Quenched free energy of a disordered hard-core gas on a ladder

No two neighbouring sites of an infinite two-leg ladder may both be occupied. A step adds a rung, with weight u for a particle on the first leg, v for one on the second, or w if it is empty. Steps are independently of type A with (v, w) = (1, 2) or B with (v, w) = (2, 1), equally likely, and u = 1 throughout. Bound γ = lim ⟨ln Z⟩/N = −βf per step.

Bounds are rounded outwards (lower ones down, upper ones up), and the gaps between them come from the printed numbers.

The state is the last rung, 00, 10 or 01. From the old state (row) to the new (column), the transfer matrices are A = [2 1 1; 2 0 1; 2 1 0] and B = [1 1 2; 1 0 2; 1 1 0].

By Jensen, averaging Z itself bounds γ from above: (1/2)A + (1/2)B = [3 2 3; 3 0 3; 3 2 0]/2 has the characteristic polynomial 4λ³ − 6λ² − 21λ − 9 and top eigenvalue 3.2985, so γ ≤ 1.1935. Multiplying each type's matrix by some c > 0 only adds ⟨ln c⟩ to γ, but can improve this annealed bound (Morita). Annealing shifts the types' frequencies to 0.547 and 0.453, and c = (5, 6) counters that. It gives [16 11 17; 16 0 17; 16 11 0]/2, with eigenvalue 17.9838, and subtracting (1/2) ln 5 + (1/2) ln 6 leaves γ ≤ 1.1889. Such weights on runs of 2, 3 and 4 steps give 1.188671, 1.1886564 and 1.1886547. From below, ln Z is convex in the entries' logarithms, so each entry may be replaced by its geometric mean: [1.4142 1 1.4142; 1.4142 0 1.4142; 1.4142 1 0] has eigenvalue 3.1491, and γ ≥ 1.1471.

End the product of matrices with the column e = (3, 2, 2), which doesn't change γ. A step M after the k steps W multiplies Z by a weighted mean of the ratios of WMe's components to We's, whatever came earlier. So the mean logarithms of the least and greatest ratio bound γ.
k = 0: Ae = (10, 8, 8): 10/3 to 4; Be = (9, 7, 5): 5/2 to 7/2. So (1/2) ln(10/3) + (1/2) ln(5/2) ≤ γ ≤ (1/2) ln 4 + (1/2) ln(7/2), or 1.060 ≤ γ ≤ 1.320.
k = 1: AAe = (36, 28, 28): 7/2 to 18/5; ABe = (30, 23, 25): 23/8 to 25/8; BAe = (34, 26, 18): 18/5 to 34/9; BBe = (26, 19, 16): 19/7 to 16/5. So (1/4) ln(7/2) + (1/4) ln(23/8) + (1/4) ln(18/5) + (1/4) ln(19/7) ≤ γ ≤ (1/4) ln(18/5) + (1/4) ln(25/8) + (1/4) ln(34/9) + (1/4) ln(16/5), or 1.147 ≤ γ ≤ 1.229.
k = 2: AAAe = (128, 100, 100): 32/9 to 25/7; AABe = (108, 85, 83): 83/28 to 85/28; ABAe = (112, 86, 94): 56/15 to 94/25; ABBe = (87, 68, 71): 71/25 to 68/23; BAAe = (120, 92, 64): 60/17 to 32/9; BABe = (103, 80, 53): 53/18 to 40/13; BBAe = (96, 70, 60): 70/19 to 15/4; BBBe = (77, 58, 45): 45/16 to 58/19. So 1.174 ≤ γ ≤ 1.203.
k = 3: AAAAe = (456, 356, 356): 89/25 to 57/16; AAABe = (384, 299, 301): 299/100 to 301/100; AABAe = (404, 318, 310): 310/83 to 318/85; AABBe = (313, 245, 242): 49/17 to 242/83; ABAAe = (396, 304, 332): 166/47 to 99/28; ABABe = (339, 259, 286): 259/86 to 143/47; ABBAe = (322, 252, 262): 262/71 to 63/17; ABBBe = (257, 199, 212): 199/68 to 212/71; BAAAe = (428, 328, 228): 57/16 to 107/30; BAABe = (359, 274, 193): 137/46 to 193/64; BABAe = (386, 300, 198): 198/53 to 15/4; BABBe = (297, 229, 155): 229/80 to 155/53; BBAAe = (340, 248, 212): 53/15 to 124/35; BBABe = (289, 209, 183): 209/70 to 61/20; BBBAe = (286, 216, 166): 166/45 to 108/29; BBBBe = (225, 167, 135): 167/58 to 3. So 1.183 ≤ γ ≤ 1.195.

Gaps are relative to the plain annealed bound's excess over the last row's midpoint, 0.0048.
k | sequences | γ ≥ | γ ≤ | gap | time
3 | 16 | 1.183 | 1.195 | 250% | <0.01 s
4 | 32 | 1.1865 | 1.1906 | 85% | <0.01 s
5 | 64 | 1.1879 | 1.1895 | 33% | <0.01 s
6 | 128 | 1.18834 | 1.18894 | 13% | <0.01 s
7 | 256 | 1.18854 | 1.18878 | 5.0% | <0.01 s
8 | 512 | 1.188609 | 1.188696 | 1.8% | <0.01 s
10 | 2,048 | 1.188647 | 1.188661 | 0.29% | 0.01 s
12 | 8,192 | 1.1886533 | 1.1886553 | 0.042% | 0.05 s
14 | 32,768 | 1.18865421 | 1.18865449 | 0.0058% | 0.2 s

The periodic chain AB = [4 3 6; 3 3 4; 3 2 6] grows at 1.2150 per step, above γ. Long pure stretches, with eigenvalues (3 + √17)/2 and 2.9354, give 1.1735, below γ.